The vorticity at which a superconducting disc nucleates in a non-uniform field

The linearized Ginzburg–Landau operator H = (−i∇ − A)² acts on the continuum disc r < 1, with ∂ψ/∂r = −½ψ at r = 1. The field is B = 4 + 12r², so A_φ = 2r + 3r³. Which angular factor e^(imφ) has the lowest level E, and what is E?

Bounds are rounded outwards (lower ones down, upper ones up). Gaps come from the printed numbers.

The enclosed flux is Φ = 2r² + 3r⁴ quanta, and sector m has the potential (m − Φ)²/r². Since 0 ≤ Φ ≤ 5, any m < 0 or m > 5 has a higher potential everywhere than the nearer of those two, and can't be lowest. Put x = r² and write the radial function as r^|m| f(x). For f > 0 obeying the boundary conditions, a sector's lowest level lies within the range of Hf/f (Barta). When its numerator and denominator are expanded in x^j(1 − x)^(n − j), with n the larger degree, Hf/f is a weighted mean of the ratios of their coefficients. Numerical solutions suggest separating the sectors at 6.18.

m = 0: Hf = −4x f″ − 4f′ + (4x + 12x² + 9x³)f, with f′(1) = −(1/4)f(1).
  f = 63 − 96x + 52x² + 6x³ − 15x⁴ + 6x⁵, f′ = −96 + 104x + 18x² − 60x³ + 30x⁴,
  Hf/f = (384 − 580x + 156x² + 583x³ − 816x⁴ + 480x⁵ − 102x⁶ − 63x⁷ + 54x⁸)/(63 − 96x + 52x² + 6x³ − 15x⁴ + 6x⁵).
The ratios are 384/63 ≈ 6.095, 2492/408 ≈ 6.108, 6848/1144 ≈ 5.986, 10843/1830 ≈ 5.925, 11019/1845 ≈ 5.972, 7370/1214 ≈ 6.071, 3184/516 ≈ 6.171, 772/132 ≈ 5.848, 96/16 ≈ 6.000, all below 6.18.

m = 1: Hf = −4x f″ − 8f′ − (4 + 2x − 12x² − 9x³)f, with f′(1) = −(3/4)f(1).
  f = 121 − 155x + 54x² + 33x³ − 29x⁴ + 8x⁵, f′ = −155 + 108x + 99x² − 116x³ + 40x⁴,
  Hf/f = (756 − 918x − 38x² + 1309x³ − 1657x⁴ + 908x⁵ − 67x⁶ − 165x⁷ + 72x⁸)/(121 − 155x + 54x² + 33x³ − 29x⁴ + 8x⁵).
The ratios are 756/121 ≈ 6.25, 5130/813 ≈ 6.31, 14704/2357 ≈ 6.24, 24139/3878 ≈ 6.22, 25108/3991 ≈ 6.29, 16816/2653 ≈ 6.34, 7125/1123 ≈ 6.34, 1736/280 ≈ 6.20, 200/32 ≈ 6.25, all above 6.18.

m = 2: Hf = −4x f″ − 12f′ − (8 + 8x − 12x² − 9x³)f, with f′(1) = −(5/4)f(1).
  f = 51 − 62x + 14x² + 20x³ − 14x⁴ + 3x⁵, f′ = −62 + 28x + 60x² − 56x³ + 15x⁴,
  Hf/f = (336 − 360x − 204x² + 787x³ − 858x⁴ + 454x⁵ − 12x⁶ − 90x⁷ + 27x⁸)/(51 − 62x + 14x² + 20x³ − 14x⁴ + 3x⁵).
The ratios are 336/51 ≈ 6.59, 2328/346 ≈ 6.73, 6684/1008 ≈ 6.63, 10819/1658 ≈ 6.53, 10937/1696 ≈ 6.45, 7028/1113 ≈ 6.31, 2860/461 ≈ 6.20, 695/111 ≈ 6.26, 80/12 ≈ 6.67, all above 6.18.

m = 3: Hf = −4x f″ − 16f′ − (12 + 14x − 12x² − 9x³)f, with f′(1) = −(7/4)f(1).
  f = 20 − 26x + 11x² − x³, f′ = −26 + 22x − 3x²,
  Hf/f = (176 − 408x + 544x² − 274x³ − 88x⁴ + 87x⁵ − 9x⁶)/(20 − 26x + 11x² − x³).
The ratios are 176/20 ≈ 8.80, 648/94 ≈ 6.89, 1144/181 ≈ 6.32, 1342/183 ≈ 7.33, 914/103 ≈ 8.87, 281/31 ≈ 9.06, 28/4 ≈ 7.00, all above 6.18.

m = 4: Hf = −4x f″ − 20f′ − (16 + 20x − 12x² − 9x³)f, with f′(1) = −(9/4)f(1).
  f = 23 − 29x + 10x², f′ = −29 + 20x,
  Hf/f = (212 − 476x + 696x² − 341x³ − 141x⁴ + 90x⁵)/(23 − 29x + 10x²).
The ratios are 212/23 ≈ 9.22, 584/86 ≈ 6.79, 912/124 ≈ 7.35, 1011/86 ≈ 11.76, 421/29 ≈ 14.52, 40/4 ≈ 10.00, all above 6.18.

m = 5: Hf = −4x f″ − 24f′ − (20 + 26x − 12x² − 9x³)f, with f′(1) = −(11/4)f(1).
  f = 25 − 31x + 10x², f′ = −31 + 20x,
  Hf/f = (244 − 590x + 906x² − 407x³ − 159x⁴ + 90x⁵)/(25 − 31x + 10x²).
The ratios are 244/25 ≈ 9.76, 630/94 ≈ 6.70, 986/136 ≈ 7.25, 1211/94 ≈ 12.88, 605/31 ≈ 19.52, 84/4 ≈ 21.00, all above 6.18.

So the ground state has m = 0. Polynomials fitted to flatten Hf/f about the numerical energies, checked exactly, for it and for m = 1, which lies about 0.225 higher:
degree | E ≥ | E ≤ | m = 1 level ≥ | ≤ | E's gap/splitting | seconds
3 | 5.59 | 6.55 | 6.10 | 6.52 | 4.3 | 0.01
4 | 5.87 | 6.24 | 6.14 | 6.42 | 1.6 | 0.02
6 | 6.0451 | 6.0497 | 6.2711 | 6.2735 | 0.020 | 0.02
8 | 6.04727 | 6.04748 | 6.27221 | 6.27233 | 9.3e-4 | 0.03
11 | 6.04737360 | 6.04737404 | 6.27227026 | 6.27227045 | 2.0e-6 | 0.05

The candidate sectors' lowest levels are about 6.047 (m = 0), 6.272 (m = 1), 6.453 (m = 2), 7.781 (m = 3), 10.745 (m = 4) and 15.557 (m = 5).

The lowest sector as B is scaled:
factor | m | lower | upper
0.3 | 0 | 1.5239 | 1.5240
0.55 | 0 | 2.8767 | 2.8768
0.85 | 0 | 4.9820 | 4.9821
1 | 0 | 6.0473 | 6.0474
1.1 | 0 | 6.7268 | 6.7269